The hyperfine ground state of a copper complex with 15 nuclei

A spin 1/2, S₁, has H = Σ A S₁·I (model values, MHz) with 1 × ⁶³Cu (I = 3/2, A = 60), 8 × ³¹P (I = 1/2, A = 50), 2 × ¹⁴N (I = 1, A = 40), 2 × ³¹P (I = 1/2, A = 6), 1 × ³⁵Cl (I = 3/2, A = 3) and 1 × ¹H (I = 1/2, A = 1). Bound the lowest energy E₀.

Bounds are rounded outwards (lower ones down, upper ones up), term by term in the sums for δ. Errors come from the printed bounds.

E₀ is at least the sum of the minima of H's parts, and for spins a ≤ b a dot product lies between −a(b+1) and ab. Nucleus by nucleus, E₀ ≥ −60×(1/2)×(3/2 + 1) − 8×50×(1/2)×(1/2 + 1) − 2×40×(1/2)×(1 + 1) − 2×6×(1/2)×(1/2 + 1) − 3×(1/2)×(3/2 + 1) − 1×(1/2)×(1/2 + 1) = −468.5.

Call the groups' total spins S₂ to S₇. A star of bonds has no sign problem, so by Perron–Frobenius the ground state has each at its largest size, K = 3/2 for S₂, 8×1/2 = 4 for S₃, 2×1 = 2 for S₄, 2×1/2 = 1 for S₅, 3/2 for S₆ and 1/2 for S₇. Lieb–Mattis gives its total spin, S = |3/2 + 4 + 2 + 1 + 3/2 + 1/2 − 1/2| = 10. The collinear state gives E₀ ≤ −(1/2)×(60×3/2 + 50×4 + 40×2 + 6×1 + 3×3/2 + 1×1/2) = −190.5, and group by group E₀ ≥ −60×(1/2)×(3/2 + 1) − 50×(1/2)×(4 + 1) − 40×(1/2)×(2 + 1) − 6×(1/2)×(1 + 1) − 3×(1/2)×(3/2 + 1) − 1×(1/2)×(1/2 + 1) = −270.5.

Slice the couplings into nested layers, each with one coupling to a sum of spins S(…):
  10 S₁·S₂ ≥ −10×(1/2)×(3/2 + 1) = −12.5
  10 S₁·S(2,3) ≥ −10×(1/2)×(11/2 + 1) = −32.5
  34 S₁·S(2,3,4) ≥ −34×(1/2)×(15/2 + 1) = −144.5
  3 S₁·S(2,3,4,5) ≥ −3×(1/2)×(17/2 + 1) = −14.25
  2 S₁·S(2…6) ≥ −2×(1/2)×(10 + 1) = −11
  S₁·S(2…7) ≥ −1×(1/2)×(21/2 + 1) = −5.75
So E₀ ≥ −220.5.

For spin 1/2 and A > 0 the ground state has every group up and the central spin down, mixed with single flip-flops. Its energy is −ΣAK/2 − δ, where the secular equation reads δ = Σ A²K/(2ΣAK + 2δ − A). Here 2ΣAK = 762 and A²K = 60²×3/2 = 5400, 50²×4 = 10000, 40²×2 = 3200, 6²×1 = 36, 3²×3/2 = 13.5, 1²×1/2 = 0.5. The right side falls with δ, so upper and lower bounds alternate, starting from half the largest A:
  δ ≤ 30 gives δ ≥ 5400/762 + 10000/772 + 3200/782 + 36/816 + 13.5/819 + 0.5/821 ≥ 7.08 + 12.95 + 4.09 + 0.04 + 0.01 + 0.0006 = 24.1706
  δ ≥ 24.1706 gives δ ≤ 5400/750.3412 + 10000/760.3412 + 3200/770.3412 + 36/804.3412 + 13.5/807.3412 + 0.5/809.3412 ≤ 7.2 + 13.16 + 4.16 + 0.05 + 0.02 + 0.0007 = 24.5907
  δ ≤ 24.5907 gives δ ≥ 5400/751.1814 + 10000/761.1814 + 3200/771.1814 + 36/805.1814 + 13.5/808.1814 + 0.5/810.1814 ≥ 7.188 + 13.137 + 4.149 + 0.044 + 0.016 + 0.0006 = 24.5346
  δ ≥ 24.5346 gives δ ≤ 5400/751.0692 + 10000/761.0692 + 3200/771.0692 + 36/805.0692 + 13.5/808.0692 + 0.5/810.0692 ≤ 7.19 + 13.14 + 4.151 + 0.045 + 0.017 + 0.0007 = 24.5437
So E₀ ≥ −(762/4 + 24.5437) = −215.0437, and E₀ ≤ −215.0346.

From above, couple spins of sizes a and b to c (a ⊗ b → c), step by step. In a coupled state Sᵢ acts as gᵢS(X) (projection theorem), with g = 1 at first. Joining X to Y adds the energy G times the product S(X)·S(Y), where G = Σ A gᵢgⱼ over the bonds between them:
  Align S(2,3,4) to 15/2: g = 1/5 for spin 3/2, 4/15 for spin 2 and 8/15 for spin 4.
  Align S(5,6,7) to 3: g = 1/6 for spin 1/2, 1/3 for spin 1 and 1/2 for spin 3/2.
  S₁ with S(2,3,4), 1/2 ⊗ 15/2 → 7: product (56 − 0.75 − 63.75)/2 = −4.25, G = 60×(1/5) + 50×(8/15) + 40×(4/15) = 148/3, energy −629/3; g scales by (0.75 − 4.25)/56 = −1/16 and 17/16.
  S(1,2,3,4) with S(5,6,7), 7 ⊗ 3 → 10: product (110 − 56 − 12)/2 = 21, G = 6×(−1/16)×(1/3) + 3×(−1/16)×(1/2) + 1×(−1/16)×(1/6) = −11/48, energy −4.8125.
So E₀ ≤ −629/3 − 4.8125 = −10295/48, with S = 10.

Diagonalizing 7 states certifies −215.0409 ≤ E₀ ≤ −215.0408 MHz. Measured from the upper end, and relative to the 24.5408 that it gains below the collinear state, the errors are 1033% for nuclei, 226% for groups, 22% for layers, 0.012% for δ's lower bound on E₀ and 2.3% for the coupled state. At total Sᶻ = 10, ⟨Sᶻ⟩ ≈ −0.439 for S₁, 1.482 for S₂, 3.968 for S₃, 1.990 for S₄, 1.000 for S₅, 1.500 for S₆ and 0.500 for S₇, which add up to it apart from rounding.